Temple–Kato bounds from the top down for a hindered plane rotor

(a) A plane rotor has H = −d²/dθ² + V with V = (1/2) cos θ − (1/20) cos 3θ, on 2π-periodic functions and in units of its rotational constant. E₀ < E₁ < … are its levels among states even in θ. Starting from a crude lower bound on E₂, enclose E₁ and then E₀.
(b) As in (a), with V = cos θ − (1/20) cos 3θ.

Bounds are rounded outwards (lower ones down, upper ones up), and energy variances are rounded up. Gaps and percentages come from the rounded numbers as printed.

(a) With c = cos θ ∈ [−1, 1], V = 13c/20 − c³/5.

Without V, level n is n². Since
  V + 9/20 = −c³/5 + 13c/20 + 9/20 = (c + 1)[(c + 1)(2/5 − c/5) + 1/20] ≥ 0
min–max gives E₂ ≥ 4 − 9/20 = 71/20 > 7/2.

Write η for a state's mean energy and σ² for its variance. For χ = 1/3 + c − c²/6, (H − 1)χ = c⁵/30 − c⁴/5 − 7c³/40 + 3c²/20 + 13c/60. Averaging over the normalized measure, ⟨cⁿ⁺²⟩/⟨cⁿ⟩ = (n + 1)/(n + 2) and odd moments vanish, so ⟨c²⟩ = 1/2, ⟨c⁴⟩ = 3/8, ⟨c⁶⟩ = 5/16, ⟨c⁸⟩ = 35/128 and ⟨c¹⁰⟩ = 63/256. Then
  ‖χ‖² = ⟨c⁴/36 − c³/3 + 8c²/9 + 2c/3 + 1/9⟩ = 1/96 + 4/9 + 1/9 = 163/288
  (χ, (H − 1)χ) = ⟨−c⁷/180 + c⁶/15 − 23c⁵/144 − 4c⁴/15 + c³/18 + 4c²/15 + 13c/180⟩ = 1/48 − 1/10 + 2/15 = 13/240
  ‖(H − 1)χ‖² = ⟨c¹⁰/900 − c⁹/75 + 17c⁸/600 + 2c⁷/25 − 43c⁶/2880 − 167c⁵/1200 − 4c⁴/75 + 13c³/200 + 169c²/3600⟩ = 7/25600 + 119/15360 − 43/9216 − 1/50 + 169/7200 = 1573/230400
so η₁ = 1 + (13/240)/(163/288) = 893/815 and σ₁² = (1573/230400)/(163/288) − (78/815)² < 0.00291. As (H − E₁)(H − 7/2) ≥ 0, E₁ ≥ 893/815 − 0.00291/(7/2 − 893/815) > 1.0944.

Now E₁ ≥ 13/12 serves in Temple's inequality for the lowest level. For ψ = 1 − c/2, Hψ = c⁴/10 − c³/5 − 13c²/40 + 3c/20. With the same moments,
  ‖ψ‖² = ⟨c²/4 − c + 1⟩ = 1/8 + 1 = 9/8
  (ψ, Hψ) = ⟨−c⁵/20 + c⁴/5 − 3c³/80 − 2c²/5 + 3c/20⟩ = 3/40 − 1/5 = −1/8
  ‖Hψ‖² = ⟨c⁸/100 − c⁷/25 − c⁶/40 + 4c⁵/25 + 73c⁴/1600 − 39c³/400 + 9c²/400⟩ = 7/2560 − 1/128 + 219/12800 + 9/800 = 149/6400
so η = (−1/8)/(9/8) = −1/9 and σ² = (149/6400)/(9/8) − (1/9)² = 541/64800. Thus E₀ ≥ −1/9 − (541/64800)/(13/12 + 1/9) = −3047/25800 > −0.1182.

Since E₀ ≤ −1/9, also (H + 1/9)(H − E₁) ≥ 0, and χ gives Kato's E₁ ≤ 893/815 + 0.00291/(893/815 + 1/9) < 1.0982.

So −0.1182 ≤ E₀ ≤ −0.1111, a gap of 2.1% of the zero-point energy (0.336). Numerically (uncertified) E₀ ≈ −0.11361. On the same scale the lower bound misses it by 1.4%, and the upper by 0.75%. The interval 1.0944 ≤ E₁ ≤ 1.0982, around the numerical 1.09641, is 0.31% of the numerical spacing. Note that η₁ ≈ 1.09571 lies below E₁, so it is no upper bound.

(b) With c = cos θ ∈ [−1, 1], V = 23c/20 − c³/5.

Without V, level n is n². Since
  V + 19/20 = −c³/5 + 23c/20 + 19/20 = (c + 1)[(c + 1)(2/5 − c/5) + 11/20] ≥ 0
min–max gives E₂ ≥ 4 − 19/20 = 61/20 > 3.

For χ = 3/5 + c − 2c²/5, (H − 1)χ = 2c⁵/25 − c⁴/5 − 29c³/50 − c²/20 + 69c/100 + 1/5. Averaging over the normalized measure, ⟨cⁿ⁺²⟩/⟨cⁿ⟩ = (n + 1)/(n + 2) and odd moments vanish, so ⟨c²⟩ = 1/2, ⟨c⁴⟩ = 3/8, ⟨c⁶⟩ = 5/16, ⟨c⁸⟩ = 35/128 and ⟨c¹⁰⟩ = 63/256. Then
  ‖χ‖² = ⟨4c⁴/25 − 4c³/5 + 13c²/25 + 6c/5 + 9/25⟩ = 3/50 + 13/50 + 9/25 = 17/25
  (χ, (H − 1)χ) = ⟨−4c⁷/125 + 4c⁶/25 + 2c⁵/25 − 17c⁴/25 − 337c³/500 + 29c²/50 + 307c/500 + 3/25⟩ = 1/20 − 51/200 + 29/100 + 3/25 = 41/200
  ‖(H − 1)χ‖² = ⟨4c¹⁰/625 − 4c⁹/125 − 33c⁸/625 + 28c⁷/125 + 1167c⁶/2500 − 93c⁵/500 − 8779c⁴/10000 − 301c³/1000 + 4561c²/10000 + 69c/250 + 1/25⟩ = 63/40000 − 231/16000 + 1167/8000 − 26337/80000 + 4561/20000 + 1/25 = 1437/20000
so η₁ = 1 + (41/200)/(17/25) = 177/136 and σ₁² = (1437/20000)/(17/25) − (41/136)² < 0.0148. As (H − E₁)(H − 3) ≥ 0, E₁ ≥ 177/136 − 0.0148/(3 − 177/136) > 1.2927.

Now E₁ ≥ 5/4 serves in Temple's inequality for the lowest level. For ψ = 1 − 2c/3, Hψ = 2c⁴/15 − c³/5 − 23c²/30 + 29c/60. With the same moments,
  ‖ψ‖² = ⟨4c²/9 − 4c/3 + 1⟩ = 2/9 + 1 = 11/9
  (ψ, Hψ) = ⟨−4c⁵/45 + 4c⁴/15 + 14c³/45 − 49c²/45 + 29c/60⟩ = 1/10 − 49/90 = −4/9
  ‖Hψ‖² = ⟨4c⁸/225 − 4c⁷/75 − 37c⁶/225 + 98c⁵/225 + 71c⁴/180 − 667c³/900 + 841c²/3600⟩ = 7/1440 − 37/720 + 71/480 + 841/7200 = 1571/7200
so η = (−4/9)/(11/9) = −4/11 and σ² = (1571/7200)/(11/9) − (4/11)² < 0.0463. Thus E₀ ≥ −4/11 − 0.0463/(5/4 + 4/11) > −0.3924.

Since E₀ ≤ −4/11, also (H + 4/11)(H − E₁) ≥ 0, and χ gives Kato's E₁ ≤ 177/136 + 0.0148/(177/136 + 4/11) < 1.3104.

So −0.3924 ≤ E₀ ≤ −0.3636, a gap of 5.0% of the zero-point energy (0.573). Numerically (uncertified) E₀ ≈ −0.37719. On the same scale the lower bound misses it by 2.7%, and the upper by 2.4%. The interval 1.2927 ≤ E₁ ≤ 1.3104, around the numerical 1.29964, is 1.1% of the numerical spacing.